Sharing the kinetic energy among the terms of a Coulomb-plus-logarithmic potential for bottom–charm mesons

In the continuum in three dimensions, H = −0.4∇² + V(r), in GeV and GeV⁻¹, for a reduced mass of 1.25, with V(r) = −0.1/r + 0.6 ln r. Bound the lowest level E for ℓ = 0, ℓ = 1 and ℓ = 3 by splitting H into two one-term problems. Errors, in brackets, are relative to the kinetic energy.

Bounds are rounded outwards (lower ones down, upper ones up), and the scaled levels ε are rounded down. Errors come from the printed numbers.

Give each term a share x of T = −0.4∇². The lowest level of a sum is at least the sum of the lowest levels, which by scaling are 0.025ε/x for −0.1/r and 0.6[ε − ½ ln(1.5/x)] for 0.6 ln r. Each ε is the level for coefficients of unit size. It depends on λ, where the centrifugal term is (λ² − ¼)/r². For −1/r, ε = −1/(1 + 2λ)². Validated node counts bound ε from below in the other cases. The best shares make ⟨T⟩ equal in the pieces' own ground states. Next, λ²/r² can have its own shares y, so that a piece's kinetic part is proportional to x(−d²/dr² − 1/(4r²)) + yλ²/r², and its own λ is λ√(y/x). The best y make the pieces agree on ⟨1/r²⟩ too. Moments are uncertified, as is a piece's slack, which is its energy in the true state minus its lowest level. Errors are measured from the middle of the true level's interval.

For ℓ = 0, λ = 0.5, and the true level has 0.4171631 < E < 0.4171632, ⟨T⟩ ≈ 0.346 and ⟨1/r²⟩ ≈ 1.44. With ε = −0.25 and 1.04433, equal shares give −0.0125 + 0.2970, or E ≥ 0.284 (38%), and ⟨T⟩ ≈ 0.0250 and 0.600. Shares 0.134 and 0.866 give −0.04664 + 0.46180, or E ≥ 0.4151 (0.60%), with ⟨T⟩ ≈ 0.348 and 0.346, and ⟨1/r²⟩ ≈ 1.74 and 1.41. With both kinds of share:
term | x | y | own λ | ε | level | ⟨1/r²⟩ | share of slack
−0.1/r | 0.096 | 0.184 | 0.69222 | −0.175885 | −0.045803 | 1.45 | 89%
0.6 ln r | 0.904 | 0.816 | 0.47504 | 1.02383 | 0.462381 | 1.45 | 11%
This sums to E ≥ 0.41657 (0.17%), so y removes 71% of the error. The radial function exp(−½(r/b)²) has ⟨H⟩ ≈ 0.6/b² − 0.112838/b + 0.010947 + 0.6 ln b. At b = 1.32 that is 0.3444 − 0.0855 + 0.1775, so E ≤ 0.437 (5.7%). The radial function exp(−½(r/b)^1.4) has ⟨H⟩ ≈ 0.28645254/b² − 0.0828828/b + 0.21900847 + 0.6 ln b. At b = 0.911 that is 0.3451564 − 0.0909800 + 0.1630810, so E ≤ 0.417258 (0.027%).

For ℓ = 1, λ = 1.5, and the true level has 0.8195305 < E < 0.8195306, ⟨T⟩ ≈ 0.322 and ⟨1/r²⟩ ≈ 0.243. With ε = −0.0625 and 1.64114, equal shares give −0.00313 + 0.65510, or E ≥ 0.651 (52%), and ⟨T⟩ ≈ 0.00625 and 0.600. Shares 0.0696 and 0.9304 give −0.022450 + 0.841402, or E ≥ 0.81895 (0.18%), with ⟨T⟩ ≈ 0.323 and 0.322, and ⟨1/r²⟩ ≈ 0.269 and 0.242. With both kinds of share:
term | x | y | own λ | ε | level | ⟨1/r²⟩
−0.1/r | 0.041 | 0.0819 | 2.1200 | −0.0364191 | −0.0222068 | 0.244
0.6 ln r | 0.959 | 0.9181 | 1.4677 | 1.62646 | 0.8416772 | 0.244
This sums to E ≥ 0.819470 (0.019%), so y removes 90% of the error. The radial function r exp(−½(r/b)^1.4) has ⟨H⟩ ≈ 0.39212112/b² − 0.04891046/b + 0.48277791 + 0.6 ln b. At b = 1.1 that is 0.32406704 − 0.04446405 + 0.53996402, so E ≤ 0.819568 (0.012%).

For ℓ = 3, λ = 3.5, and the true level has 1.22715245 < E < 1.22715246, ⟨T⟩ ≈ 0.311 and ⟨1/r²⟩ ≈ 0.0528. With ε = −0.015625 and 2.28414, equal shares give −0.0008 + 1.0409, or E ≥ 1.040 (60%), and ⟨T⟩ ≈ 0.00156 and 0.600. Shares 0.0354 and 0.9646 give −0.011035 + 1.238032, or E ≥ 1.22699 (0.052%), with ⟨T⟩ ≈ 0.312 and 0.311, and ⟨1/r²⟩ ≈ 0.0557 and 0.0527. With both kinds of share:
term | x | y | own λ | ε | level | ⟨1/r²⟩
−0.1/r | 0.019 | 0.0385 | 4.9822 | −0.00831821 | −0.01094501 | 0.0527
0.6 ln r | 0.981 | 0.9615 | 3.4650 | 2.27581 | 1.23809162 | 0.0528
This sums to E ≥ 1.2271466 (0.0019%), so y removes 96% of the error. The radial function r³ exp(−½(r/b)^1.4) has ⟨H⟩ ≈ 0.556932/b² − 0.0293065/b + 0.7632698 + 0.6 ln b. At b = 1.34 that is 0.3101648 − 0.0218705 + 0.9388716, so E ≤ 1.227166 (0.0044%).